Confining the equilibrium size of ¹Ag in two electrons on six charges 2/3 (2 × 3 ladder)

Two electrons move in the continuum around fixed point charges: X(1), X(2) and X(3) are one row of a square grid of spacing R, and X(4), X(5) and X(6) lie beside them in that order. In atomic units Ĥ = h₁ + h₂ + 1/r₁₂ + C/R, with h = −∇²/2 − (2/3)/r_X(1) − (2/3)/r_X(2) − (2/3)/r_X(3) − (2/3)/r_X(4) − (2/3)/r_X(5) − (2/3)/r_X(6). Here C/R is the centres' exact repulsion, so C is 7·(4/9)/1 + 4·(4/9)/1.414 + 2·(4/9)/2 + 2·(4/9)/2.236 ≈ 5.210. The point group is D2h, with X(1) at (−0.50, −1.00, 0)R and X(2) at (−0.50, 0, 0)R and the others placed by symmetry. E(R) is the lowest level in ¹Ag (totally symmetric). Where is its minimum, with the shape held fixed?

Bounds are rounded outwards (lower ones down, upper ones up), C is rounded down in the bound for small R, and each chord's constant term comes from its rounded slope. Gaps and percentages come from the printed numbers, and the gaps are rounded up.

At each size, h is replaced by certified lower bounds on its levels, and 1/r₁₂ by the smaller (Q r₁₂ Q)⁻¹ on a set Q of orbital pairs. That is Bazley's lower bound on E, and it also gives a ρ below the next level. A normalized ψ of K correlated Gaussians gives the upper bound λ, with residual r = (Ĥ − λ)ψ. For a shift c that makes Ĥ + c positive, (Ĥ − E)(Ĥ − ρ)/(Ĥ + c) ≥ 0. This weighted form of Temple's inequality puts E within the gap μ(ρ + c)/(ρ − λ) of λ, for a certified μ ≥ ⟨r|(Ĥ + c)⁻¹|r⟩, rounded up far enough to cover the rounding of λ. An uncertified scan with a small basis locates the well and guides the choice of sizes. At R = 3.05, where ρ = −0.229 and c = 1.702:

K | λ | weighted gap
8 | −0.4794 | 0.0114·1.473/0.2504 ≤ 0.0671
16 | −0.4832 | 0.00340·1.473/0.2542 ≤ 0.0198
32 | −0.48445 | 0.000725·1.473/0.25545 ≤ 0.00419
64 | −0.484683 | 0.000111·1.473/0.255683 ≤ 0.000640
128 | −0.4847186 | 1.47×10⁻⁵·1.473/0.2557186 ≤ 0.0000847
256 | −0.4847233 | 2.23×10⁻⁶·1.473/0.2557233 ≤ 0.0000129

The well's lowest upper bound is U = −0.4847233, at R = 3.05. Other sizes, each with its own c, can do with fewer Gaussians where they lie well above that:

R | Bazley | ρ | K | λ | weighted gap | best lower bound L | seconds
1.5 | −0.2807 | 0.588 | 8 | −0.2572 | 0.00841·3.015/0.8452 ≤ 0.0301 | −0.2807 | 10
2.55 | −0.4843 | −0.120 | 64 | −0.475277 | 0.000101·1.607/0.355277 ≤ 0.000457 | −0.475734 | 23
2.94 | −0.4903 | −0.210 | 256 | −0.4843093 | 3.45×10⁻⁶·1.488/0.2743093 ≤ 0.0000188 | −0.4843281 | 150
3.03 | −0.4904 | −0.226 | 256 | −0.4846989 | 2.09×10⁻⁶·1.465/0.2586989 ≤ 0.0000119 | −0.4847108 | 150
3.05 | −0.4903 | −0.229 | 256 | −0.4847233 | 2.23×10⁻⁶·1.473/0.2557233 ≤ 0.0000129 | −0.4847362 | 160
3.095 | −0.4904 | −0.236 | 256 | −0.4847033 | 2.24×10⁻⁶·1.451/0.2487033 ≤ 0.0000131 | −0.4847164 | 180
3.17 | −0.4900 | −0.248 | 256 | −0.4844586 | 2.16×10⁻⁶·1.439/0.2364586 ≤ 0.0000132 | −0.4844718 | 170
3.55 | −0.4856 | −0.292 | 128 | −0.480200 | 1.66×10⁻⁵·1.411/0.188200 ≤ 0.000125 | −0.480325 | 49
5.2 | −0.4484 | −0.368 | 32 | −0.4443 | 0.00112·1.561/0.0763 ≤ 0.0230 | −0.4484 | 21
10 | −0.4176 | −0.397 | 8 | −0.4125 | 0.00104·1.972/0.0155 ≤ 0.1324 | −0.4176 | 18
19 | −0.4281 | −0.417 | 8 | −0.42725 | 0.000268·2.449/0.01025 ≤ 0.06404 | −0.4281 | 17
35 | −0.4355 | −0.431 | 8 | −0.43505 | 0.000266·2.561/0.00405 ≤ 0.16821 | −0.4355 | 17

Scaling lengths by R turns R²Ĥ into a kinetic energy plus R times a fixed potential, so R²E is concave and lies above its chords. Between sizes a and b, R²(E − U) is therefore at least its own chord less |U|(R − a)(b − R). Give each size with L > U the reach w = R√((L − U)/|U|), rounded down. By Cauchy–Schwarz, E stays above U between two sizes whose reaches add up to more than the step between them:

R | L − U | w | w + next w, against the step
1.5 | 0.2040233 | 0.973 | 1.32 > 1.05
2.55 | 0.0089893 | 0.347 | 0.4309 > 0.39
2.94 | 0.0003952 | 0.0839 | 0.0992 > 0.09
3.03 | 0.0000125 | 0.0153 | —
3.05 | −0.0000129 | no reach | —
3.095 | 0.0000069 | 0.0116 | 0.0838 > 0.075
3.17 | 0.0002515 | 0.0722 | 0.4102 > 0.38
3.55 | 0.0043983 | 0.338 | 1.758 > 1.65
5.2 | 0.0363233 | 1.42 | 5.14 > 4.8
10 | 0.0671233 | 3.72 | 10.21 > 9
19 | 0.0566233 | 6.49 | 17.59 > 16
35 | 0.0492233 | 11.1 | —

For small R, uniting the centres and dropping the electrons' repulsion (1s², charge 4) gives E ≥ −16 + 5.2101/R, which is at least 1.36 up to R = 0.3. Its reach there is 0.585, and 1.558 > 1.2 joins it to R = 1.5. Over R ≤ 35, then, E is lowest between R = 3.03 and 3.095 (±1.1%), which proves a local minimum. The chords there, rounded down to R²E ≥ 4.5152519 − 2.9588559R and 4.5629335 − 2.9744892R, keep E above −0.484737 and −0.484754, so that minimum is in [−0.484754, −0.4847233]. E is at least −0.4176 at R = 10 and down to −0.43505 or less at 35, so a barrier separates the well from the latter size. Scaling a trial function of kinetic energy T from its own size a gives E(R) ≤ T(a/R)² + (λ − T)(a/R). That is weakest between R = 5.2 and 10, where T = 0.3372 and 0.4388, and keeps E below −0.370 all the way. So the barrier is between 0.0671233 and 0.114754 high. The minimum is between 0.0402788 and 0.040310 below separated centres with one 1s electron on a charge 2/3 and one 1s electron on another charge 2/3 (−2/9 − 2/9 = −4/9), a depth known to ±0.039%. Other ways of breaking up, or of changing shape, may lie lower. Bazley's bounds alone first exceed U at R = 2.55 and 5.2, going outwards.